Three protons and four neutrons in the 0f7/2 shell with a delta force: bounds on the lowest I = 7/2, T = 1/2 level

Three protons and four neutrons occupy one j = 7/2 orbit, a finite basis of 16 states, as in the simplest model of ⁴⁷V on a ⁴⁰Ca core. In MeV,
H = −2 n₀ − 0.52 n₁ − 0.48 n₂ − 0.25 n₃ − 0.23 n₄ − 0.23 n₅ − 0.12 n₆ − 0.41 n₇,
where n_J counts the pairs of angular momentum J = 0, …, 7 (isospin 1 for even J, 0 for odd). The pair energies are those of an attractive contact force whose spin-triplet strength is 0.5 times its singlet strength, scaled and rounded. Bound E, the lowest of the 20 levels with total spin I = 7/2 and isospin T = 1/2.

Bounds are rounded outwards (lower ones down, upper ones up), and the certificate's collected terms down. Gaps and percentages come from the printed numbers.

⟨H⟩ depends only on the mean n_J ≥ 0, so minimizing it under any conditions that every state obeys bounds E from below. There are 7·6/2 = 21 pairs, so E ≥ 21·(−2) = −42. Written as a sum over pairs, T² fixes Y = n₀ + n₂ + n₄ + n₆ at T(T + 1)/2 + 3·7·5/8 = 27/2. Likewise I² fixes X = 2 n₁ + 6 n₂ + 12 n₃ + 20 n₄ + 30 n₅ + 42 n₆ + 56 n₇ at I(I + 1) + 7·5·j(j + 1) = 63/4 + 2205/4 = 567. These sum rules give −23.50, at n₀ = 10, n₆ = 7/2 and n₇ = 15/2.

The square of the rank-k multipole operator (k = 2, …, 7) can't be negative. Recoupled into pairs, it is G_k = 7 + 2 Σ R_k(J) n_J ≥ 0, with R_k(J) = −8(−1)^J{7/2 7/2 J; 7/2 7/2 k} (a 6j symbol). The isovector one (k ≥ 1) is G′_k = 21 + 2 (Σ_(J even) − 3 Σ_(J odd)) R_k(J) n_J ≥ 0. The SO(5) quasi-spin Casimir gives n₀ = [(7 − v)(15 − v)/4 + t(t + 1) − 3/4]/8 at seniority v and reduced isospin t. State counting allows (v, t) = (1, 1/2), (3, 1/2), (5, 3/2), (5, 1/2) and (7, 1/2), with n₀ = 21/8, 3/2, 1, 5/8 and 0, so n₀ ≤ 21/8.

Of these 14 inequalities the minimum violates seven. Each step imposes the violated one that raises the bound most. Only the closest runners-up are named, and bounds come from the unrounded minima.
1. Imposing n₀ ≤ 21/8 gives E ≥ −12.73, at n₀ = 21/8, n₂ = 413/48, n₆ = 109/48 and n₇ = 15/2. In its place, G₇ (which was −13) would give −16.21, G₅ (which was −14) would give −17.41 and G′₁ (which was −32) would give −18.17.
2. G′₁ = 21 − (126 n₀ − 354 n₁ + 102 n₂ − 234 n₃ + 46 n₄ − 18 n₅ − 42 n₆ + 294 n₇)/63 is −95/3 there. Imposing G′₁ ≥ 0 gives E ≥ −11.74, at n₀ = 21/8, n₁ ≈ 2.31, n₂ = 329/64, n₆ = 367/64 and n₇ ≈ 5.19. In its place, G₇ (which was −6.3) would give −11.82.
3. G₃ = 7 − (462 n₀ + 286 n₁ + 22 n₂ − 186 n₃ − 202 n₄ + 6 n₅ + 238 n₆ − 98 n₇)/231 is −5.3 there. Imposing G₃ ≥ 0 gives E ≥ −11.30, at n₀ = 21/8, n₁ ≈ 2.3090, n₂ ≈ 2.7095, n₄ ≈ 3.9782, n₆ ≈ 4.1873 and n₇ ≈ 5.1910.
4. G′₂ = 21 + (210 n₀ − 510 n₁ + 98 n₂ − 30 n₃ − 70 n₄ + 330 n₅ − 70 n₆ − 294 n₇)/105 is −2.41 there. Imposing G′₂ ≥ 0 gives E ≥ −11.25, at n₀ = 21/8, n₁ ≈ 1.95, n₂ ≈ 3.06, n₃ ≈ 0.442, n₄ ≈ 3.40, n₆ ≈ 4.41 and n₇ ≈ 5.11. In its place, G₅ (which was −0.044) would give −11.30.
Now all 14 hold. For a certificate, subtract the conditions with rounded multipliers, collect terms, and give all 21 pairs the lowest coefficient:
H ≥ H − 1.276 (21/8 − n₀) − 0.05932 G′₁ − 0.09679 G₃ − 0.01949 G′₂ − 0.2074 (Y − 27/2) − 0.009614 (X − 567)
≥ 2.5689 − 0.6582 n₀ − 0.6581 n₁ − 0.6581 n₂ − 0.6581 n₃ − 0.6581 n₄ − 0.5942 n₅ − 0.6581 n₆ − 0.6581 n₇
≥ 2.5689 − 21·0.6582 ≥ −11.26. The unrounded certificate, which isn't printed, proves the stronger −11.25.
Leaving out one group at a time, the linear program falls to −11.81 without seniority, to −11.74 without the odd-rank G_k and to −11.69 without the G′_k, and can spare the even-rank G_k.

Trial states in this sector bound E from above. The one of seniority 1, with n_J ≈ 2.63, 0.63, 2.01, 1.46, 3.63, 2.29, 5.24, 3.13, gives E ≤ −10.17. One of greatest G₂, with n_J ≈ 1.61, 1.16, 3.85, 1.28, 3.11, 1.02, 4.93, 4.04, gives E ≤ −9.19. The best I = 7/2, T = 1/2 vector in 249 determinants (10 ms), with n_J ≈ 2.57, 0.79, 2.24, 1.32, 3.61, 1.97, 5.07, 3.43, gives E ≤ −10.26. The best vector's excess of 1.00 MeV over −11.26 comes from the certificate's terms (multiplier times value in the unrounded state), led by 0.05932·6.87 for G′₁ (41%), 0.01949·14.8 for G′₂ (29%), 0.064·1.97 for n₅ (13%), 0.09679·1.06 for G₃ (10%) and 1.276·0.0509 for (21/8 − n₀) (6%). The other 1% is rounding and smaller terms.

For O of the form a†a†a† (T1) or a†a†a (T2), the three-body terms of O†O + OO† ≥ 0 cancel, which leaves 37 matrix conditions on the n_J, of size ≤ 8. Step 4 violates 19, above all T2 at rank 3/2 and isospin 1/2. That one implies −39 n₀ − 102 n₁ + 85 n₂ + 49 n₃ + 3 n₄ + 145 n₅ − 24 n₆ − 24 n₇ ≥ 0, where step 4 has −238, and this cut alone gives −11.10. With all 37, a minimum (uncertified) has n_J ≈ 2.63, 1.14, 2.76, 0.99, 3.28, 1.27, 4.84, 4.10.
conditions | E ≥ | gap | time
sum rules | −23.50 | 340% | <1 ms
linear program | −11.25 | 25% | 1 ms
+ T1 | −11.05 | 20% | 20 ms
+ T2 | −10.73 | 12% | 40 ms
Gaps to the upper bound are shares of the 3.89 MeV of binding below −6.37, the mean energy of all T = 1/2 states. So −10.73 ≤ E ≤ −10.26 MeV, with the lower bound from the T2 row, whose own certificate isn't printed.

Adding ⟨H⟩ ≤ −10.26 and extremizing each n_J encloses its mean in the true lowest state.
J | linear program | + T1, T2
0 | 1.84 to 2.63 | 2.23 to 2.63
1 | 0.00 to 2.48 | 0.40 to 1.52
2 | 1.38 to 5.47 | 1.68 to 3.63
3 | 0.00 to 3.42 | 0.31 to 2.41
4 | 0.72 to 5.83 | 2.60 to 4.63
5 | 0.00 to 4.10 | 0.65 to 3.15
6 | 3.46 to 6.49 | 4.26 to 5.65
7 | 2.77 to 5.13 | 3.09 to 4.29
An average state of this isospin has n₀ = 27/56, so the lowest one has at least 4.6 times as many J = 0 pairs.